Blume–Emery–Griffiths model on the tetragonal lattice of chains, with J₁, J₂, J₃, K₁, h and D

The infinite tetragonal lattice of chains consists of the integer points (x, y, z), with metric R² = 3x² + 3y² + z². Each site has a spin S = 0 or ±1, and H = Σ J SᵢSⱼ + Σ K Sᵢ²Sⱼ² + Σ D Sᵢ² − Σ h Sᵢ, counting each pair once, with couplings labelled by symmetry class.

class | R² | example | pairs per site
1 | 1 | (0,0,0) to (0,0,1) | 1
2 | 3 | (0,0,0) to (1,0,0) | 2
3 | 4 | (0,0,0) to (1,0,1), Δz = ±1 | 4

Bound the ground-state energy per site, E₀, for (J₁, J₂, J₃, K₁, h, D) = (20, 14, 4, 8, 63, 3), (5, 1, 1, −3, 20, 4), (6, 3, 1, 6, 11, 9) and (3, 2, 1, 3, 22, 1).

With spatial averages M = ⟨S⟩, Q = ⟨S²⟩, C = ⟨SᵢSⱼ⟩ and X = ⟨Sᵢ²Sⱼ²⟩, the energy per site is E = J₁C₁ + 2J₂C₂ + 4J₃C₃ + K₁X₁ − hM + DQ. An inequality that holds in every state of a small cluster can be averaged over all the cluster's symmetry images. That makes it a linear constraint on these moments in any configuration, periodic or not. Below, a, b, c, … are the values on a cluster's sites, in order, and brackets give the classes of their pairs. Each step adds a constraint that the last optimum violates, and minimizes E again. The steps were picked from a wider search, with the final certificate known.

For (20, 14, 4, 8, 63, 3), E = −63M + 3Q + 20C₁ + 28C₂ + 16C₃ + 8X₁. Term by term, E ≥ −127 at the moments (M, Q, C₁, C₂, C₃, X₁) = (1, 0, −1, −1, −1, 0).
On the site a (0,0,0), the integer N = a has ⟨N⟩ = M and ⟨N²⟩ = Q, so N(N−1) ≥ 0 gives L₁ = −M + Q ≥ 0. It was −1 at the last optimum; now linear programming gives E ≥ −124 at (1, 1, −1, −1, −1, 0).
On (0,0,0), (1,0,0) [in class 2], (a+b)(a+b−1) ≥ 0 gives L₂ = −M + Q + C₂ ≥ 0. It was −1; now E ≥ −96 at (1, 1, −1, 0, −1, 0).
On (0,0,0), (0,0,1) [in class 1], (a+b)(a+b−1) ≥ 0 gives L₃ = −M + Q + C₁ ≥ 0. It was −1; now E ≥ −76 at (1, 1, 0, 0, −1, 0).
On (0,0,0), (1,0,1) [in class 3], (a+b)(a+b−1) ≥ 0 gives L₄ = −M + Q + C₃ ≥ 0. It was −1; now E ≥ −61 at (0, 1, −1, −1, −1, 0).
On the sites of L₃, −a² − b² + a²b² ≥ −1 in all 3² states, so L₅ = 1 − 2Q + X₁ ≥ 0. It was −1; now E ≥ −53 at (0, 1, −1, −1, −1, 1).
On the rectangle a (0,0,0), b (1,0,0), c (0,0,1), d (1,0,1) [ac, bd in class 1; ab, cd in 2; ad, bc in 3], N = a+b+c+d has ⟨N⟩ = 4M and ⟨N²⟩ = 4Q + 4C₁ + 4C₂ + 4C₃, so (N−1)(N−2) ≥ 0 gives L₆ = 1 − 6M + 2Q + 2C₁ + 2C₂ + 2C₃ ≥ 0. It was −3; now E ≥ −29 at (0, 1, −1, −1, 1/2, 1).
On the sites of L₆, N = a+b+c+d has ⟨N⟩ = 4M and ⟨N²⟩ = 4Q + 4C₁ + 4C₂ + 4C₃, so N(N−1) ≥ 0 gives L₇ = −M + Q + C₁ + C₂ + C₃ ≥ 0. It was −1/2; now E ≥ −115/4 at (1/4, 1, −3/4, −3/4, 3/4, 1).
On the sites of L₂, −a − b + ab ≥ −1 in all 3² states, so L₈ = 1 − 2M + C₂ ≥ 0. It was −1/4; now E ≥ −103/4 at (1/4, 1, −3/4, −1/2, 1/2, 1).
On the sites of L₃, −a − b + a² + b² + ab − a²b² ≥ 0 in all 3² states, so L₉ = −2M + 2Q + C₁ − X₁ ≥ 0. It was −1/4; now E ≥ −51/2 at (1/4, 3/4, −1/2, −1/2, 1/2, 1/2).
The certificate is E + 51/2 = 3L₃ + 9L₅ + (9/2)L₆ + 7L₇ + 12L₈ + L₉, in which no term is negative. From above, a search of periodic cells suggests S = −1 at (0,0,0); S = 0 at (0,1,1); otherwise S = +1, with periods (0,0,2), (1,1,0), (1,−1,0) (4-site cell). Per cell SᵢSⱼ sums to −2 over 4, −4 over 8 and 8 over 16 pairs, which matches the optimum, so E₀ = −51/2.
Relative to the ordering energy (a uniformly random configuration’s energy minus this one’s), 50/9 + 51/2 = 559/18, the gap went 327%, 317%, 227%, 163%, 114%, 89%, 11%, 10%, 0.81%, 0, and dropping one constraint reopens it to 27% (L₅), 14% (L₆), 11% (L₇), 7.2% (L₈) or 0.81% (L₉). Dropping just L₃ costs nothing. For general couplings the multipliers are 2K₁ + D − 4J₃ on L₃, J₁ − K₁ − D on L₅, (8J₃ + 2K₁ + h + D − 2J₁ − 4J₂)/4 on L₆, (2J₁ + 4J₂ − 2K₁ − h − D)/2 on L₇, 2J₂ − 4J₃ on L₈ and J₁ − 2K₁ − D on L₉. Varying h alone, the proof holds for 45 ≤ h ≤ 77. Below 45 the structure is beaten by S = −1 where x + y + z ≡ 0 mod 2; otherwise S = +1 (2-site cell), with moments (0, 1, −1, −1, 1, 1). Above 77 it is beaten by S = +1 where x + y + z ≡ 0 mod 2; otherwise S = 0 (2-site cell), with moments (1/2, 1/2, 0, 0, 1/2, 0).

For (5, 1, 1, −3, 20, 4), E = −20M + 4Q + 5C₁ + 2C₂ + 4C₃ − 3X₁. With L₁ to L₉, E ≥ −12 at (1, 1, 1, 1, 0, 1).
On the sites of L₄, −a − b + ab ≥ −1 in all 3² states, so L₁₀ = 1 − 2M + C₃ ≥ 0. It was −1; now E ≥ −9 at (1/2, 1, 0, 0, 0, 1).
The certificate is E + 9 = (4/3)L₅ + (1/3)L₆ + (4/3)L₈ + (13/3)L₉ + (10/3)L₁₀ + (8/3)(1 − Q). Take S = −1 where 2x + 2y + z ≡ 0 mod 4; otherwise S = +1 (4-site cell). Per cell SᵢSⱼ sums to 0 over 4, 0 over 8 and 0 over 16 pairs, which matches the optimum, so E₀ = −9.
Relative to the ordering energy, 4/3 + 9 = 31/3, the gap went 29%, 0, and dropping one constraint reopens it to 9.7% (L₅), 1.9% (L₆), 9.7% (L₈), 39% (L₉) or 29% (L₁₀). The simpler choice of S = +1 everywhere has moments (1, 1, 1, 1, 1, 1), so the certificate's nonzero term is L₆ = 3, and it lies (1/3)·3 = 1 above the lower bound.

For (6, 3, 1, 6, 11, 9), E = −11M + 9Q + 6C₁ + 6C₂ + 4C₃ + 6X₁. With L₁ to L₁₀, E ≥ −1/2 at (1/4, 1/4, 0, 0, 0, 0).
The certificate is E + 1/2 = (5/2)L₂ + (5/2)L₃ + (1/2)L₄ + (1/2)L₆ + (5/2)L₇ + 6X₁. Take S = +1 where 2x + 2y + z ≡ 0 mod 4; otherwise S = 0 (4-site cell). Per cell SᵢSⱼ sums to 0 over 4, 0 over 8 and 0 over 16 pairs, which matches the optimum, so E₀ = −1/2.
Relative to the ordering energy, 26/3 + 1/2 = 55/6, dropping one constraint reopens the gap to 16% (L₂), 2.7% (L₃), 5.5% (L₆) or 55% (L₇). Dropping just L₄ costs nothing. As M = 1/4 − (1/4)L₆ + (1/2)L₇, any configuration within ε of E₀ has 1/4 − (1/2)ε ≤ M ≤ 1/4 + (1/5)ε.

For (3, 2, 1, 3, 22, 1), E = −22M + Q + 3C₁ + 4C₂ + 4C₃ + 3X₁. With L₁ to L₁₀, E ≥ −77/8 at (5/8, 5/8, 1/4, 1/4, 1/4, 1/4).
On the sites of L₆, N = a+b+c+d has ⟨N⟩ = 4M and ⟨N²⟩ = 4Q + 4C₁ + 4C₂ + 4C₃, so (N−2)(N−3) ≥ 0 gives L₁₁ = 3 − 10M + 2Q + 2C₁ + 2C₂ + 2C₃ ≥ 0. It was −1/2; now E ≥ −9 at (1/2, 1/2, 1/2, 0, 0, 0).
On the sites of L₃, −ab + a²b² ≥ 0 in all 3² states, so L₁₂ = −C₁ + X₁ ≥ 0. It was −1/2; now E ≥ −35/4 at (3/4, 3/4, 1/2, 1/2, 1/2, 1/2).
The certificate is E + 35/4 = (5/2)L₁ + (5/2)L₅ + (1/2)L₈ + (1/2)L₁₀ + (7/4)L₁₁ + (1/2)L₁₂. Take S = 0 where 2x + 2y + z ≡ 0 mod 4; otherwise S = +1 (4-site cell). Per cell SᵢSⱼ sums to 2 over 4, 4 over 8 and 8 over 16 pairs, which matches the optimum, so E₀ = −35/4.
Relative to the ordering energy, 2 + 35/4 = 43/4, the gap went 8.1%, 2.3%, 0, and dropping one constraint reopens it to 19% (L₅), 2.3% (L₈), 2.3% (L₁₀), 8.1% (L₁₁) or 2.3% (L₁₂). Dropping just L₁ costs nothing. For general couplings the multipliers are (3h − 2J₁ − 12J₂ − 24J₃ − 2K₁ − D)/2 on L₁, (h − 4J₂ − 8J₃ − D)/2 on L₅, (h − 2J₁ − 8J₃ − 2K₁ − D)/2 on L₈, (h − 2J₁ − 4J₂ − 2K₁ − D)/2 on L₁₀, (2J₁ + 4J₂ + 8J₃ + 2K₁ − h + D)/4 on L₁₁ and (4J₂ + 8J₃ + 2K₁ − h + D)/2 on L₁₂. Varying h alone, the proof holds for 21 ≤ h ≤ 23. Below 21 the structure is beaten by S = +1 where x + y + z ≡ 0 mod 2; otherwise S = 0 (2-site cell), with moments (1/2, 1/2, 0, 0, 1/2, 0).

The searches whose results were kept took 0.4 s.